One electron on the bare nuclei of H₂F₂Si (SMILES F[SiH2]F)

The 5 nuclei of H₂F₂Si are fixed by this idealized Z-matrix, in bohr and degrees:
F1
Si2 F1 3.05
F3 Si2 3.05 F1 109
H4 Si2 2.8 F1 109 F3 120
H5 Si2 2.8 F1 109 F3 −120
One nonrelativistic electron in ℝ³ has H = −½Δ − Σ Zᵢ/rᵢ in atomic units. We enclose the deepest levels of this ion, H₂F₂Si³³⁺.

Bounds are rounded outwards (lower ones down, upper ones up). Percentages come from the printed numbers.

Near a nucleus Z, the other 4 attract by Φ + U₁ + U₂ + …, where the multipole Uₗ has the angular mean square (Mₗrˡ)²/(2l+1), so M₁ is the field. Its 1s level should be near e = −Z²/2 − Φ. Distances are shown rounded, but all sums use them unrounded.
F1: Φ = 14/3.05 + 9/4.97 + 2×1/4.76 ≈ 6.822, so e ≈ −47.322. The fields, 1.5 from Si2, 0.36 from F3, 0.044 from H4 and 0.044 from H5, combine to M₁ = 1.88; M₂ = 0.543 and M₃ = 0.165.
Si2: Φ = 2×9/3.05 + 2×1/2.8 ≈ 6.616, so e ≈ −104.616. The fields, 0.97 from F1, 0.97 from F3, 0.13 from H4 and 0.13 from H5, combine to M₁ = 0.977; M₂ = 0.311 and M₃ = 0.191.
F3: Φ = 9/4.97 + 14/3.05 + 2×1/4.79 ≈ 6.820, so e ≈ −47.320. The fields, 1.5 from Si2, 0.36 from F1, 0.044 from H4 and 0.044 from H5, combine to M₁ = 1.88; M₂ = 0.543 and M₃ = 0.165.

Cutting space into disjoint balls and their exterior, with Neumann conditions, lowers every level. For a nucleus alone in a ball of radius d, the slopes of hydrogen's regular s and p solutions at Zd give floors, in units of Z²: Si (d = 0.9) has its first two levels above −0.501×196 and −0.129×196; F (d = 1.2) has its first two levels above −0.501×81 and −0.136×81; H (d = 0.6) has no level under −2.557. In Si2's ball the others attract by at most Σ Z/(distance − 0.9) ≈ 2×9/2.15 + 2×1/1.9, which rounds up to 9.5. The exterior's potential is harmonic, so it is lowest on some ball's surface. For each ball, here are that attraction, the floors under its first two levels, and the floor under the potential on its surface.
ball | others | first | second | surface
F1, F3 | 10.6 | −51.2 | −21.7 | −18.1
Si2 | 9.5 | −107.7 | −34.8 | −25.1
H4 (the worst H) | 11.0 | −13.6 | – | −12.7
So at most 3 levels lie under ρ = −34.8, set by Si2's second level, and the ground energy is at least −107.7, against −578 for the united atom.

With that count, Temple's lower bound lies about σ²/(−34.8 − e) under the energy of a trial function with variance σ². A plain 1s has σ² ≈ M₁²/Z² + 9M₂²/2Z⁴ + 45M₃²/Z⁶. The factor 1 + Σ Uₗ(1/(lZ²) + r/((l+1)Z)), over l ≤ L, cancels those multipoles and gains about 9M₁²/4Z⁴ + 15M₂²/2Z⁶ + 525M₃²/8Z⁸.
F1: σ² ≈ 1.88²/81 + 0.543²/1458 + 0.165²/11810 ≈ 0.044, and with every remainder bounded it is at most 0.045, costing 0.045/12.5 = 0.0036. Polarizing gains 0.0012 + 4.2×10⁻⁶ + 4.2×10⁻⁸, and leaves σ² ≤ 0.00028, 1.5×10⁻⁵, 1.2×10⁻⁵ for L = 1, 2, 3.
Si2: σ² ≈ 0.977²/196 + 0.311²/8537 + 0.191²/167323 ≈ 0.0049, and with every remainder bounded it is at most 0.0049, costing 0.0049/69.8 = 7.0×10⁻⁵. Polarizing gains 5.6×10⁻⁵ + 9.6×10⁻⁸ + 1.6×10⁻⁹, and leaves σ² ≤ 1.2×10⁻⁵, 2.6×10⁻⁷, 2.4×10⁻⁸ for L = 1, 2, 3.
F3: σ² ≈ 1.88²/81 + 0.543²/1458 + 0.165²/11810 ≈ 0.044, and with every remainder bounded it is at most 0.045, costing 0.045/12.5 = 0.0036. Polarizing gains 0.0012 + 4.2×10⁻⁶ + 4.2×10⁻⁸, and leaves σ² ≤ 0.00028, 1.5×10⁻⁵, 1.2×10⁻⁵ for L = 1, 2, 3.

Lehmann's method treats the 3 functions together: if (H−λ)(H−ρ) is negative on the span of m of them, m levels lie between λ and ρ. Terms between sites are bounded by Cauchy–Schwarz. This and Ritz's upper bounds take 0.2 s of interval arithmetic. The table has each level's enclosure without polarization, its widths before rounding as L grows, and the best enclosure.
level | near | L=0 | widths at L=1, 2, 3 | best | width/Φ
1 | Si2 | [−104.615996, −104.615925] | 2×10⁻⁷, 4×10⁻⁹, 3×10⁻¹⁰ | [−104.615981090, −104.615981089] | 2×10⁻⁸%
2 | F1 | [−47.3258, −47.3221] | 2×10⁻⁵, 1×10⁻⁶, 8×10⁻⁷ | [−47.3234209, −47.3234200] | 1×10⁻⁵%
3 | F3 | [−47.3233, −47.3197] | 2×10⁻⁵, 1×10⁻⁶, 8×10⁻⁷ | [−47.3210036, −47.3210027] | 1×10⁻⁵%

Only the rounding of the Z-matrix makes Φ differ within {F1, F3}, which symmetry would make equivalent. To more digits F1's e is in [−47.3221954, −47.3221953], so level 2 lies between 0.00122 and 0.00123 below it. The balls' −107.7 was 2.9% too low.